Solvable potentials from below for a Coulomb potential with a 1/r³ core in three dimensions

(a) A particle in three dimensions has H = −∇² + V with V = 2/r³ − 12/r (ħ²/2m = 1). E₀ < E₁ < … are its levels among radial states. Bound the first levels from below, each by its own solvable potential, and enclose the spacing E₁ − E₀.
(b) E₀ < E₁ < … are its levels with angular momentum ℓ = 2. The rest is as in (a).

Bounds are rounded outwards (lower ones down, upper ones up). Percentages and bounds on E₁ − E₀ come from the rounded numbers as printed.

(a) Here ∇²ψ = ψ″ + 2ψ′/r, with weight r².

By the min–max principle, V ≥ V₀ + C everywhere puts each level at least C above the matching level of V₀. The best V₀ can differ for each n.

Level n = 0. The Kratzer potential V₀ = 40/(9r²) − 128/(9r) has levels eₙ = −4096/(9(3n + 8)²). Since
  r³(V − V₀ + 1/3) = r³/3 + 20r²/9 − 40r/9 + 2 = (r − 1)²(r/3 + 23/36) + (9/4)(r − 7/9)² ≥ 0
min–max gives E₀ ≥ −64/9 − 1/3 = −67/9.

Level n = 1. The Kratzer potential V₀ = 15/(4r²) − 55/(4r) has levels eₙ = −3025/(16(2n + 5)²). Since
  r³(V − V₀ + 1/40) = r³/40 + 7r²/4 − 15r/4 + 2 = (r − 1)²(r/40 + 239/160) + (49/160)(r − 9/7)² ≥ 0
min–max gives E₁ ≥ −3025/784 − 1/40 = −15223/3920.

Level n = 2. With the same comparison to V₀ = 15/(4r²) − 55/(4r), min–max gives E₂ ≥ −3025/1296 − 1/40 = −15287/6480.

Upper bounds. The eigenvalues of H on any two-dimensional subspace, its Ritz values, lie above E₀ and E₁ in turn. Take φ = r² e^(−2r) and the orthogonal χ = (r − 7/4)φ. Matrix elements are taken as (g, Hh) = ∫(g′h′ + Vgh). Averaging over the normalized φ², ⟨rⁿ⁺¹⟩/⟨rⁿ⟩ = (n + 7)/4, so ⟨1/r³⟩ = 8/15, ⟨1/r²⟩ = 8/15, ⟨1/r⟩ = 2/3, ⟨r⟩ = 7/4 and ⟨r²⟩ = 7/2. Then
  (φ, Hφ) = ⟨4 − 20/r + 4/r² + 2/r³⟩ = 4 − 40/3 + 32/15 + 16/15 = −92/15
  (φ, Hχ) = ⟨4r − 29 + 41/r − 5/r² − 7/(2r³)⟩ = 7 − 29 + 82/3 − 8/3 − 28/15 = 4/5
  (χ, Hχ) = ⟨4r² − 38r + 393/4 − 321/(4r) + 21/(4r²) + 49/(8r³)⟩ = 14 − 133/2 + 393/4 − 107/2 + 14/5 + 49/15 = −101/60
  ‖χ‖² = ⟨r² − 7r/2 + 49/16⟩ = 7/2 − 49/8 + 49/16 = 7/16
The Ritz values solve (E + 92/15)(E + 404/105) = 256/175, so E₀ ≤ −524/105 − √((8/7)² + 256/175) < −6.65 and E₁ ≤ −524/105 + √((8/7)² + 256/175) < −3.32.

So −7.45 ≤ E₀ ≤ −6.65 and −3.89 ≤ E₁ ≤ −3.32, which gives 2.76 ≤ E₁ − E₀ ≤ 4.13. Numerically (not certified) the levels are −6.784, −3.356 and −1.981, so the lower bounds −7.45, −3.89 and −2.36 miss by 19%, 16% and 11% of the first spacing.

(b) Writing ψ = r²Yf(r), with Y a spherical harmonic, makes f a radial function in 7 dimensions, with ∇²f = f″ + 6f′/r and weight r⁶.

Level n = 0. The Kratzer potential V₀ = 11/(4r²) − 259/(20r) has levels eₙ = −67081/(400(2n + 7)²). Since
  r³(V − V₀) = 19r²/20 − 11r/4 + 2 = (19/20)(r − 55/38)² + 3/304 ≥ 0
min–max gives E₀ ≥ −1369/400.

Level n = 1. The Kratzer potential V₀ = 54/(25r²) − 629/(50r) has levels eₙ = −395641/(400(5n + 17)²). Since
  r³(V − V₀ + 2/605) = 2r³/605 + 29r²/50 − 54r/25 + 2 = (r − 11/6)²(2r/605 + 977/1650) + 53/5400 ≥ 0
min–max gives E₁ ≥ −395641/193600 − 2/605 = −396281/193600.

Level n = 2. The Kratzer potential V₀ = 21/(16r²) − 195/(16r) has levels eₙ = −38025/(64(4n + 13)²). Since
  r³(V − V₀ + 5/448) = 5r³/448 + 3r²/16 − 21r/16 + 2 = (r − 14/5)²(5r/448 + 1/4) + 1/25 ≥ 0
min–max gives E₂ ≥ −4225/3136 − 5/448 = −1065/784.

Upper bounds. Take φ = r^(3/4) e^(−3r/2) and the orthogonal χ = (r − 17/6)φ. Averaging over the normalized φ², ⟨rⁿ⁺¹⟩/⟨rⁿ⟩ = (2n + 17)/6, so ⟨1/r³⟩ = 72/715, ⟨1/r²⟩ = 12/65, ⟨1/r⟩ = 2/5, ⟨r⟩ = 17/6 and ⟨r²⟩ = 323/36. Then
  (φ, Hφ) = ⟨9/4 − 57/(4r) + 9/(16r²) + 2/r³⟩ = 9/4 − 57/10 + 27/260 + 144/715 = −4497/1430
  (φ, Hχ) = ⟨9r/4 − 177/8 + 667/(16r) + 13/(32r²) − 17/(3r³)⟩ = 51/8 − 177/8 + 667/40 + 3/40 − 408/715 = 307/715
  (χ, Hχ) = ⟨9r²/4 − 30r + 883/8 − 719/(6r) − 1309/(192r²) + 289/(18r³)⟩ = 323/16 − 85 + 883/8 − 719/15 − 1309/1040 + 1156/715 = −17269/8580
  ‖χ‖² = ⟨r² − 17r/3 + 289/36⟩ = 323/36 − 289/18 + 289/36 = 17/18
The Ritz values solve (E + 4497/1430)(E + 51807/24310) = 1696482/8690825, so E₀ ≤ −32064/12155 − √((12321/24310)² + 1696482/8690825) < −3.310 and E₁ ≤ −32064/12155 + √((12321/24310)² + 1696482/8690825) < −1.965.

So −3.423 ≤ E₀ ≤ −3.310 and −2.047 ≤ E₁ ≤ −1.965, which gives 1.263 ≤ E₁ − E₀ ≤ 1.458. Numerically (not certified) the levels are −3.3418, −1.9669 and −1.2932, so the lower bounds −3.423, −2.047 and −1.359 miss by 5.9%, 5.8% and 4.8% of the first spacing.